The three lowest ¹D° levels of He, with all forces screened at κ = 0.005

Two electrons move in continuous space around a fixed nucleus of charge 2. In atomic units,
H = p₁²/2 + p₂²/2 − 2exp(−0.005r₁)/r₁ − 2exp(−0.005r₂)/r₂ + exp(−0.005r₁₂)/r₁₂.
The ¹D° sector has L = 2, odd parity and symmetry in the positions of 1 and 2. It has no s orbitals, so its continuum starts at E∞, the screened 2p energy of He⁺. Enclose its lowest levels E₁ ≤ E₂ ≤ E₃, relative to the binding energies Bₖ = E∞ − Eₖ, taking the bound on E₄ from a homotopy.

Bounds and the final ranges are rounded outwards (lower ends down, upper ends up), but Ritz values along the path to the nearest. Gaps, shortfalls and margins come from the printed numbers, unless stated otherwise.

The start. Dropping exp(−0.005r₁₂)/r₁₂ leaves H(0), two electrons in −2exp(−0.005r)/r. Counting nodes in interval arithmetic gives −0.4900621912 ≤ E∞ ≤ −0.4900621911. Every other orbital with l ≥ 1 lies above −0.22, and twice that exceeds E∞, so below E∞ one electron stays in 2p. Screening raises a level by between 0 and 0.01:
orbital | Coulomb | screened ≥ | Coulomb + 0.01
3d | −0.222222 | −0.212353 | −0.212222
4d | −0.125000 | −0.115259 | −0.115000
5d | −0.080000 | −0.070420 | −0.070000
6d | −0.055556 | −0.046166 | −0.045556
7d | −0.040816 | −0.031646 | −0.030816
8d | −0.031250 | −0.022325 | −0.021250
9d | −0.024691 | −0.016035 | −0.014691
10d | −0.020000 | −0.011634 | −0.010000
11d | −0.016529 | −0.008470 | −0.006529
12d | −0.013889 | −0.006153 | −0.003889
13d | −0.011834 | −0.004433 | −0.001834
Adding E∞, the lowest ¹D° levels of H(0) are at least −0.70242 (2p3d), −0.60533 (2p4d), −0.56049 (2p5d), −0.53623 (2p6d), −0.52171 (2p7d), −0.51239 (2p8d), −0.50610 (2p9d), −0.50170 (2p10d), −0.49854 (2p11d), −0.49622 (2p12d) and −0.49450 (2p13d).

The homotopy. H(t) = H(0) + t exp(−0.005r₁₂)/r₁₂ increases with t, so a lower bound on a level holds for all later t. Each step picks a t at which level j is still under the known bound ρ on level j + 1, and bounds level j by Temple's inequality, Eⱼ ≥ ⟨H⟩ − σ²/(ρ − ⟨H⟩), for a function of 183 terms with variance σ². It starts from H(0)'s level 10, and rounds each bound down:
t | known | ⟨H(t)⟩ | σ² | new
0.22 | E₁₀ ≥ −0.49622 | −0.496256 | 1.42e-9 | E₉ ≥ −0.4963
0.425 | E₉ ≥ −0.4963 | −0.496368 | 3.96e-9 | E₈ ≥ −0.49643
0.62 | E₈ ≥ −0.49643 | −0.496512 | 6.74e-9 | E₇ ≥ −0.4966
0.805 | E₇ ≥ −0.4966 | −0.496697 | 9.39e-9 | E₆ ≥ −0.4968
0.98 | E₆ ≥ −0.4968 | −0.496930 | 1.13e-8 | E₅ ≥ −0.49702
1 | E₅ ≥ −0.49702 | −0.500443 | 1.87e-8 | E₄ ≥ −0.50045
So the index falls from 10 to 4, and that level's Ritz value at t = 1 is −0.50044.

The lowest Ritz values along the path, in the homotopy's space of 183 terms:
t | E₁ | E₂ | E₃ | E₄ | E₅
0 | −0.70241 | −0.60532 | −0.56048 | −0.53623 | −0.52171
0.25 | −0.65858 | −0.57990 | −0.54425 | −0.52517 | −0.51382
0.5 | −0.61807 | −0.55708 | −0.52990 | −0.51549 | −0.50699
0.75 | −0.58130 | −0.53699 | −0.51748 | −0.50723 | −0.50124
1 | −0.54896 | −0.51986 | −0.50709 | −0.50044 | −0.49660

Temple and Lehmann. Take the bound on E₄ as ρ = −0.50045. No level lies between E₃ and ρ, so (H − E₃)(H + 0.50045) ≥ 0. Any ψ with ⟨H⟩ < −0.50045 and variance σ² then gives E₃ ≥ ⟨H⟩ − σ²/(−0.50045 − ⟨H⟩). Temple's bound uses the third Rayleigh–Ritz function, and Lehmann's the function that maximizes the right-hand side, among
ψ = [Aw₂P(Ω) + Aw₁P(Ω − 2)] exp(−r₁ − 0.15r₂) + Aw₂P(Ω − 2) exp(−1.5r₁ − 1.5r₂) + (1 ↔ 2),
where wⱼ = xⱼ + iyⱼ, A = w₁z₂ − z₁w₂, and each P(n) is any polynomial of degree n in r₁, r₂, r₁₂ (absent for n < 0). The table gives the Ritz upper bound, that function's variance, the two lower bounds, and the gap from Lehmann to Ritz.
Ω | terms | Ritz | σ² | Temple | Lehmann | gap/B₃ | seconds
1 | 4 | −0.184 | 0.0243 | – | – | – | 0.07
2 | 12 | −0.5036 | 5.70e-5 | −0.522 | −0.5083 | 0.28 | 0.3
3 | 28 | −0.5053 | 1.73e-4 | −0.541 | −0.5075 | 0.13 | 0.6
4 | 55 | −0.50642 | 2.47e-4 | −0.548 | −0.50714 | 0.042 | 0.9
5 | 96 | −0.50691 | 1.44e-4 | −0.530 | −0.50712 | 0.012 | 2
6 | 154 | −0.507058 | 4.54e-5 | −0.5140 | −0.507109 | 0.0030 | 4
Up to Ω = 1 the Ritz value exceeds −0.50045, so no lower bound is given. Interval arithmetic certifies −0.507109 ≤ E₃ ≤ −0.507058, and the upper bound gives the scale B₃ ≈ 0.01700.

A certificate of 10 terms:
ψ = (1 + 0.0196r₁₂ − 0.0126r₂² + 0.00186r₁r₂ − 0.00186r₂r₁₂ − 0.00187r₁r₁₂ + 0.000425r₂³ − 0.0000853r₁r₂² + 0.000039r₂²r₁₂ + 0.0000856r₁r₂r₁₂) Aw₂ exp(−r₁ − 0.15r₂) + (1 ↔ 2)
has ⟨H⟩ ≈ −0.502834 and σ² ≈ 1.106e-5. Subtracting 1.106e-5/0.002384 gives E₃ ≥ −0.50748, which is 0.025 B₃ short of the upper bound. Refitting without each term in turn, with unrounded coefficients, multiplies the shortfall by 3.1, 1.1, 7.7, 1.0, 1.1, 1.0, 12, 1.0, 1.2, 1.0.

Uncertified moments of three trial functions for E₃, where a cusp is the mean logarithmic slope of ψ/A at contact:
function | Ritz, Ω = 2 | Lehmann, Ω = 2 | Ritz, Ω = 6
⟨r₁⟩ = ⟨r₂⟩ | 25.30 | 24.65 | 17.25
⟨r₁₂⟩ | 48.17 | 46.88 | 32.15
⟨1/r₁₂⟩ | 0.02399 | 0.02281 | 0.04165
cusp in r₁ (Kato's value: −1) | −1.001 | −1.000 | −1.001

Level 2. The lower bound on E₃, rounded down, now serves as ρ = −0.5072, with
ψ = [Aw₂P(Ω) + Aw₁P(Ω − 2)] exp(−r₁ − 0.42r₂) + Aw₂P(Ω − 2) exp(−1.5r₁ − 1.5r₂) + (1 ↔ 2).
Ω | terms | Ritz | σ² | Temple | Lehmann | gap/B₂ | seconds
1 | 4 | −0.503 | 0.00185 | – | – | – | 0.07
2 | 12 | −0.5163 | 5.49e-4 | −0.577 | −0.541 | 0.83 | 0.3
3 | 28 | −0.5192 | 1.44e-4 | −0.532 | −0.5208 | 0.054 | 0.5
4 | 55 | −0.51977 | 3.52e-5 | −0.5226 | −0.51997 | 0.0067 | 0.9
5 | 96 | −0.519851 | 5.82e-6 | −0.52032 | −0.519870 | 6.4e-4 | 2
6 | 154 | −0.5198608 | 7.20e-7 | −0.519918 | −0.5198626 | 6.0e-5 | 4
Up to Ω = 1 the Ritz value exceeds −0.5072, so no lower bound is given. So −0.5198626 ≤ E₂ ≤ −0.5198608, and the upper bound gives the scale B₂ ≈ 0.02980.

A certificate of 9 terms:
ψ = (1 − 0.24r₂ + 0.073r₁₂ + 0.033r₂² − 0.0027r₁r₂ − 0.0075r₂r₁₂ + 0.0031r₁r₁₂ − 0.0019r₂³ − 0.00004r₁r₂r₁₂) Aw₂ exp(−r₁ − 0.42r₂) + (1 ↔ 2)
has ⟨H⟩ ≈ −0.51897 and σ² ≈ 6.03e-5. Subtracting 6.03e-5/0.01177 gives E₂ ≥ −0.5241, which is 0.14 B₂ short of the upper bound. Refitted without each term in turn, the shortfall grows by factors of 4.3, 3.4, 3.2, 3.6, 1.1, 3.1, 1.2, 6.1, 1.0.

What mattered for E₂. With the space at Ω = 5 restricted in one way at a time, the unrounded bounds lie this far from the unrounded Ritz value at Ω = 6, in units of B₂:
restriction | terms | Ritz above | Lehmann below
full space | 96 | 3.2e-4 | 2.8e-4
without exp(−1.5r₁ − 1.5r₂) | 76 | 6.6e-4 | 9.3e-4
no r₁₂ in P | 41 | 0.0094 | 0.16
even powers of r₁₂ in P | 60 | 7.2e-4 | 0.044
P linear in r₁₂ | 68 | 3.2e-4 | 0.0014
P quadratic in r₁₂ | 84 | 3.2e-4 | 3.0e-4
only the factor Aw₂ | 76 | 3.4e-4 | 5.9e-4

Level 1. The lower bound on E₂, rounded down, now serves as ρ = −0.5199, with
ψ = [Aw₂P(Ω) + Aw₁P(Ω − 2)] exp(−r₁ − 0.56r₂) + Aw₂P(Ω − 2) exp(−1.5r₁ − 1.5r₂) + (1 ↔ 2).
Ω | terms | Ritz | σ² | Temple | Lehmann | gap/B₁ | seconds
0 | 1 | −0.537 | 0.00261 | −0.69 | −0.69 | 2.6 | 0.09
1 | 4 | −0.546 | 4.54e-4 | −0.564 | −0.560 | 0.24 | 0.2
2 | 12 | −0.54874 | 7.74e-5 | −0.5515 | −0.54928 | 0.0092 | 0.5
3 | 28 | −0.548943 | 1.18e-5 | −0.54935 | −0.548998 | 9.3e-4 | 0.9
4 | 55 | −0.5489626 | 1.15e-6 | −0.549003 | −0.5489677 | 8.7e-5 | 2
5 | 96 | −0.54896396 | 9.69e-8 | −0.5489673 | −0.54896448 | 8.8e-6 | 4
6 | 154 | −0.548964044 | 6.25e-9 | −0.54896426 | −0.548964082 | 6.5e-7 | 8
At Ω = 2, by the unrounded values, Lehmann gives up about 3.1e-4 in ⟨H⟩ to cut σ² from 7.74e-5 to 2.42e-5. So −0.548964082 ≤ E₁ ≤ −0.548964044, and the upper bound gives the scale B₁ ≈ 0.05890.

A certificate of 8 terms:
ψ = (1 + 0.038r₂ + 0.11r₁₂ − 0.02r₁r₂ + 0.02r₁r₁₂ − 0.0032r₁₂² + 0.002r₂³) Aw₂ exp(−r₁ − 0.56r₂) + (−0.09) Aw₁ exp(−r₁ − 0.56r₂) + (1 ↔ 2)
has ⟨H⟩ ≈ −0.548877 and σ² ≈ 1.01e-5. Subtracting 1.01e-5/0.028977 gives E₁ ≥ −0.54923, which is 0.0045 B₁ short of the upper bound. Refitted without each term in turn, the shortfall grows by factors of 29, 1.5, 11, 8.7, 9.1, 2.5, 15, 2.8.

Where the slack in E₁ is. By quadrature, each range of the larger distance holds these shares of the Ritz function's probability and variance:
max(r₁, r₂) | probability at Ω = 5 | σ² at Ω = 2 | σ² at Ω = 5
below 1 | < 0.1% | 6.9% | 30.3%
1 to 3 | 1.2% | 53.6% | 26.7%
3 to 9 | 57.3% | 24.1% | 25.1%
9 to 20 | 40.9% | 14.0% | 12.0%
above 20 | 0.6% | 1.4% | 5.9%

What the starting level buys:
start at t = 0 | steps in t | E₄ ≥ | margin over E₃'s upper bound, in B₃
E₄ ≥ −0.53623 | none | −0.53623 | too low
E₅ ≥ −0.52171 | 0.33 | −0.522 | too low
E₆ ≥ −0.51239 | 0.295, 0.58 | −0.51294 | too low
E₇ ≥ −0.5061 | 0.27, 0.525, 0.77 | −0.50682 | 0.014
E₈ ≥ −0.5017 | 0.25, 0.485, 0.705, 0.92 | −0.50259 | 0.26
E₉ ≥ −0.49854 | 0.23, 0.45, 0.655, 0.855, 1 | −0.50046 | 0.39
E₁₀ ≥ −0.49622 | 0.22, 0.425, 0.62, 0.805, 0.98, 1 | −0.50045 | 0.39
E₁₁ ≥ −0.4945 | 0.21, 0.405, 0.585, 0.76, 0.925, 1, 1 | −0.50045 | 0.39

What follows. One unit of energy is about 27.211 eV, and the approximate values come from the lower ends. The last 2 columns show how far each lower bound falls short of the best upper one, divided by that level's scale.
k | Bₖ | ≈ Bₖ in eV | H(0) | Lehmann
1 | 0.058901852 to 0.058901891 | 1.60 | 2.6 | 6.5e-7
2 | 0.0297986 to 0.0298005 | 0.811 | 2.9 | 6.0e-5
3 | 0.016995 to 0.017047 | 0.462 | 3.1 | 0.0030
The fourth ¹D° level is bound by at most 0.011.